Cutting a C₁₂H₁₀ hydrocarbon with one pentagon and one hexagon into fragments: lower bounds in the Hubbard model

The molecule is C₁₂H₁₀, with the SMILES C=CC=C1C=Cc2ccccc21. Its 12 carbons, numbered in that order, have one π orbital each, and the 13 bonds are 1–2–…–12, 4–12 and 7–12. The Hamiltonian is H = −t Σ hᵢⱼ + U Σ nᵢ↑nᵢ↓, where hᵢⱼ = Σσ (c†ᵢσ cⱼσ + h.c.) hops along a bond. Here t = 1 and U = 12, so energies are in units of t.

We bound E₀, the lowest energy of this finite lattice model with 12 π electrons, using interacting pieces of at most six atoms.

Bounds are rounded outwards (lower ones down, upper ones up). Gaps and percentages come from the printed numbers.

From above, the best determinant found, which breaks spin symmetry with |n↑ − n↓| up to 0.99, gives −1.989 and a Lanczos vector of spin 0 over 853,776 determinants gives E₀ ≤ −2.831, with a hopping energy of −5.53. For a lower bound, put xᵢ = nᵢ − 1 and qᵢ = xᵢ²/2. Since Σxᵢ = 0, the on-site terms equal 12Σqᵢ, and any multiple μΣxᵢ can be subtracted. If H is cut into pieces, E₀ is at least the sum of their lowest eigenvalues, each taken over all electron numbers N and spins S (Anderson's bound).

Start with the bonds. Each term is shared equally among those of the 13 pieces that contain it. Here μ = 0. Like pieces share a row.

piece | how many | N, S | energy ≥
−h₁₂ + 12q₁ + 6q₂ | 1 | 2, 0 | −0.42443
−h₂₃ + 6(q₂ + q₃) | 5 | 2, 0 | −0.60556
−h₃₄ + 6q₃ + 4q₄ | 5 | 2, 0 | −0.70157
−h₄,₁₂ + 4(q₄ + q₁₂) | 2 | 2, 0 | −0.82843

So E₀ ≥ −0.42443 − 5×0.60556 − 5×0.70157 − 2×0.82843 = −8.61694. The pieces' ground states disagree: ⟨q₂⟩ is 0.022 in {1, 2} but 0.042 in {2, 3} (the trial state has 0.018). Moving a little of a term to the piece where it contributes the higher energy raises the sum.

The next table tunes the shares, then adds a free-electron piece that spans the whole graph (its minimum is −Σ|one-electron levels|), and then lets overlapping pieces trade terms Sᵢ·Sⱼ, xᵢxⱼ and longer hops that cancel in the sum. Each entry has its own tuned μ. A piece that lies inside a larger one is dropped. A linking piece is a bond that those rings miss, with its neighbours if that makes at most six.

pieces | how many | atoms in each | equal | tuned | free piece | trades | gap/hopping energy | seconds
bonds | 13 | 2 | −8.617 | −8.412 | −8.382 | −8.382 | 100% | 2.3
stars (an atom and its neighbours) | 11 | 3–4 | −4.736 | −3.492 | −3.492 | −3.455 | 11% | 5.0
connected triples | 17 | 3 | −5.148 | −4.065 | −4.065 | −4.026 | 22% | 8.1
pentagons and hexagons with linking pieces | 4 | 4–6 | −3.737 | −3.338 | −3.338 | −3.283 | 8.2% | 6.9
connected sets of four | 26 | 4 | −5.028 | −3.319 | −3.319 | −3.147 | 5.7% | 60
bonds with all their neighbours | 12 | 4–6 | −4.453 | −3.195 | −3.195 | −3.027 | 3.5% | 48

For the bonds with all their neighbours, the three steps remove 78%, 0% and 10% of the equal shares' gap. The connected sets of four end above the pentagons and hexagons with linking pieces, although the latter have up to six atoms.

Here is a whole certificate on the pentagons and hexagons with linking pieces, with the shares from the column “tuned” rounded. Here μ = 0. A piece's slack is its mean in the trial state less its bound.

piece | copies | N, S | energy ≥ | slack
−h₁₂ − 0.75h₂₃ − 0.15h₃₄ + 12q₁ + 12.05q₂ + 4.6q₃ − 0.05q₄ | 1 | 3, 1/2 or 5, 1/2 | −0.478 | 0.013
−0.25h₂₃ − 0.85h₃₄ − 0.5h₄₅ − 0.7h₄,₁₂ − 0.05q₂ + 7.4q₃ + 12.05q₄ + 0.85q₅ + 1.4q₁₂ | 1 | 5, 1/2 | −0.562 | 0.134
−0.5h₄₅ − 0.3h₄,₁₂ − (h₅₆ + h₆₇) − 0.55h₇,₁₂ + 11.15q₅ + 12q₆ + 6.2q₇ + 4.65q₁₂ | 1 | 5, 1/2 | −0.840 | 0.196
−(h₇₈ + h₈₉ + h₉,₁₀ + h₁₀,₁₁ + h₁₁,₁₂) − 0.45h₇,₁₂ + 5.8q₇ + 12(q₈ + q₉ + q₁₀ + q₁₁) + 5.95q₁₂ | 1 | 6, 0 | −1.465 | 0.171

So E₀ ≥ −0.478 − 0.562 − 0.840 − 1.465 = −3.345. The slacks add up to 0.514, which is this certificate's gap, and 38% of that lies in the piece on {4, 5, 6, 7, 12}. The best entry in the table of all the cuts gives −3.027 ≤ E₀ ≤ −2.831.